Onsager's bound for 50 ions in a round harmonic trap

50 classical point ions move in three dimensions: 20 of kind A (charge q = 2, stiffness s = 1) and 30 of kind B (charge q = 1, stiffness s = 8). A pair at distance r has the energy qq′/r, and the trap gives each particle qsρ²/2, where ρ is its distance from the centre. Enclose the lowest energy E₀.

Bounds are rounded outwards (lower ones down, upper ones up). Percentage gaps come from the printed bounds.

Onsager's idea is to smear each charge over a ball of radius a. By Newton's theorem that can only lower the repulsions, and it adds the self-energy 3q²/(5a). The result is a charged fluid, whose energy is convex in its density, so it can't lie below the fluid's equilibrium.

The fluid. A layer that encloses the charge y balances at ρ³ = y/s, and adds (3/2)(sy²)^(1/3) per unit charge, whose integral is 0.9(sy⁵)^(1/3). Stiffer kinds lie inside, with empty gaps between them.
kind | y | ρ | energy
B | 0 to 30 | 0 to 1.554 | 521.364
A | 30 to 70 | 3.107 to 4.121 | 809.372
The total is 1330.736.

Smearing also raises a particle's trap energy by (3/10)qsa². The two costs are least at a³ = q/s, when the ball has the fluid's density, and then total 0.9q²/a. The table uses the unrounded a.
kind | a | cost each | cost in all
A | 1.2599 | 2.85732 | 57.146
B | 0.5 | 1.8 | 54.000
Subtracting 111.146 gives E₀ ≥ 1219.59.

The best of 300 numerical descents gives 1219.59 ≤ E₀ ≤ 1228.63. Its particles lie at these ρ:
kind | fluid | crystal | 2a | median distance to the nearest particle of any kind
A | 3.11–4.12 | 20 at 3.56 | 2.52 | 2.47
B | 0.00–1.55 | 4 at 0.49–0.51, 26 at 1.18–1.26 | 1.00 | 0.81

Overlapping balls account for 1.8% of the gap (uncertified, from unrounded values): 95 BB pairs within 1.00, the closest at 0.77. The rest is the smeared crystal's energy above the fluid's. Relative to the correlation energy, 102.1, by which the crystal undercuts the 1330.736 of the fluid, the gap is 8.9%. Other shapes, each at its best size, do no better:
smearing | lower bound | gap
hollow spheres | 1214.0 | 14%
Gaussian clouds | 1215.8 | 13%
balls of one radius, 0.732 | 1195.5 | 32%

By the virial theorem the trap holds a third of E₀, so in any ground state its energy is between 406.53 and 409.55.